Building a superpotential for a sum of two powers, one function at a time

In the continuum in three dimensions, H = −∇² + V(r) (ħ = 1, mass ½), with V(r) = r − 0.2/r. Bound the lowest level E with ℓ = 3 and with ℓ = 6 by factorizing H. Errors are relative to the kinetic energy.

Bounds are rounded outwards (lower ones down, upper ones up). Errors come from the printed numbers, unless stated otherwise; those marked "under" are worst cases, rounded up.

For ℓ = 3 and any φ(r), let A = d/dr − 4/r + φ. On reduced radial functions H = A†A + L, where L = V + φ′ + 8φ/r − φ², so E ≥ inf L (Barta), as A†A ≥ 0. If the solution of Au = 0 has a finite norm and energy, it gives the upper bound ⟨L⟩. Maximizing inf L is a convex problem. Of 32 candidate terms, each step adds the one that does best and can be rounded and proved in interval arithmetic, with near ties going to the shorter formula. A few of the others, picked by rank, are compared with it, using unrounded and uncertified optima. The tables give each step's bounds, L at a few radii, and the time to round and prove the lower bound. Errors are measured from the middle of the node count's interval.

1. Alone, √(1 + r) leaves an error of 8.0%. Using a constant instead would make it 2.1 times as large, and using 1/(10 + r) instead would make it 2.8 times as large. With φ = 0.63√(1 + r), L = −0.2/r − 0.3969 + 0.6031r + 5.04√(1 + r)/r + 0.315/√(1 + r) ≥ 4.85, tightest at r ≈ 3.3. Here u = r⁴ exp(−0.42(1 + r)^(3/2)).
2. Adding 1/(10 + r) removes 99.5% of the error. That gain would be 97% as large with e^(−0.1r), 83% with r e^(−0.5r) and under 1% with 1/r. With φ = 0.9555√(1 + r) − 9.283/(10 + r), L = −0.2/r − 0.91298025 + 0.08701975r + 7.644√(1 + r)/r + 0.47775/√(1 + r) + 17.739813√(1 + r)/(10 + r) − 74.264/(r(10 + r)) − 76.891089/(10 + r)² ≥ 4.9863, tightest at r ≈ 2.9. Here u = r⁴ (10 + r)^(9.283) exp(−0.637(1 + r)^(3/2)).
3. Adding r/(1 + r²) removes 93% of the error. That gain would be 86% as large with r e^(−r), 28% with 1/(5 + r) and under 1% with 1/r. With φ = 0.9523√(1 + r) − 9.068/(10 + r) − 0.03525r/(1 + r²), φ′ = 0.47615/√(1 + r) + 9.068/(10 + r)² + 0.03525(1 + r)(r − 1)/(1 + r²)² and L ≥ 4.986926, tightest at r ≈ 2.4 and 4.0.

A validated node count gives 4.98697443 < E < 4.98697444, with a kinetic energy near 1.71.
step | lower | error | upper | error | L(1) | L(2.5) | L(3.3) | L(4.2) | L(6) | time
1 | 4.85 | 8.0% | 5.003 | 0.94% | 7.36 | 4.97 | 4.85 | 4.96 | 5.53 | 9 ms
2 | 4.9863 | 0.039% | 4.98697508 | 0.000038% | 5.0161 | 4.98668 | 4.98642 | 4.98690 | 4.98657 | 30 ms
3 | 4.986926 | 0.0028% | 4.986974456 | under 2×10⁻⁶% | 4.99498 | 4.986927 | 4.986937 | 4.986933 | 4.987937 | 60 ms

Refitting without one term multiplies the final unrounded error by 2500 (√(1 + r)), 490 (1/(10 + r)) and 14 (r/(1 + r²)). At step 3 the dual optimum (uncertified), the lowest-energy distribution that these terms can't rule out, puts probabilities 0.424 and 0.576 at r ≈ 2.37 and 4.07. Its ⟨r⟩ ≈ 3.35 and ⟨V⟩ ≈ 3.29 compare with the true 3.35 and 3.28.

For ℓ = 6, L = V + φ′ + 14φ/r − φ².

1. Alone, √(1 + r) leaves an error of 4.7%. Using a constant instead would make it 2.3 times as large, and using 1/(20 + r) instead would make it 2.9 times as large. With φ = 0.65√(1 + r), L = −0.2/r − 0.4225 + 0.5775r + 9.1√(1 + r)/r + 0.325/√(1 + r) ≥ 7, tightest at r ≈ 4.7. Here u = r⁷ exp(−13(1 + r)^(3/2)/30).
2. Adding r e^(−0.0025r²) removes 98% of the error. That gain would be 99.6% as large with r/(400 + r²). With φ = 0.217√(1 + r) + 0.22756r e^(−0.0025r²), L = −0.2/r − 0.047089 + 0.952911r + 3.038√(1 + r)/r − 0.09876104r√(1 + r)e^(−0.0025r²) + 3.4134e^(−0.0025r²) − 0.0011378r²e^(−0.0025r²) − 0.0517835536r²e^(−0.005r²) + 0.1085/√(1 + r) ≥ 7.1098, tightest at r ≈ 4.0 and 6.1. Here u = r⁷ exp(45.512e^(−0.0025r²) − 217(1 + r)^(3/2)/1500).
3. Adding √(20 + r) removes 78% of the error. That gain would be 97% as large with 1/(20 + r). With φ = 0.89√(1 + r) + 0.0845r e^(−0.0025r²) − 0.19553√(20 + r), φ′ = 0.445/√(1 + r) + 0.0004225(200 − r²)e^(−0.0025r²) − 0.097765/√(20 + r) and L ≥ 7.11166, tightest at r ≈ 3.7 and 5.6.

A validated node count gives 7.11217019 < E < 7.11217020, with a kinetic energy near 2.40.
step | lower | error | upper | error | L(3) | L(3.8) | L(4.7) | L(5.7) | L(7) | time
1 | 7 | 4.7% | 7.124 | 0.49% | 7.47 | 7.11 | 7.01 | 7.09 | 7.38 | 9 ms
2 | 7.1098 | 0.099% | 7.112190 | 0.00083% | 7.1271 | 7.1102 | 7.1110 | 7.1103 | 7.1152 | 50 ms
3 | 7.11166 | 0.021% | 7.1121717 | 0.000063% | 7.11324 | 7.11169 | 7.11193 | 7.11167 | 7.11658 | 60 ms

At step 3 the dual optimum (uncertified), the lowest-energy distribution that these terms can't rule out, puts probabilities 0.43 and 0.57 at r ≈ 3.71 and 5.54. Its ⟨r⟩ ≈ 4.75 and ⟨V⟩ ≈ 4.71 compare with the true 4.76 and 4.71.

These factorizations alone put the excitation energy between 2.12468 and 2.12525.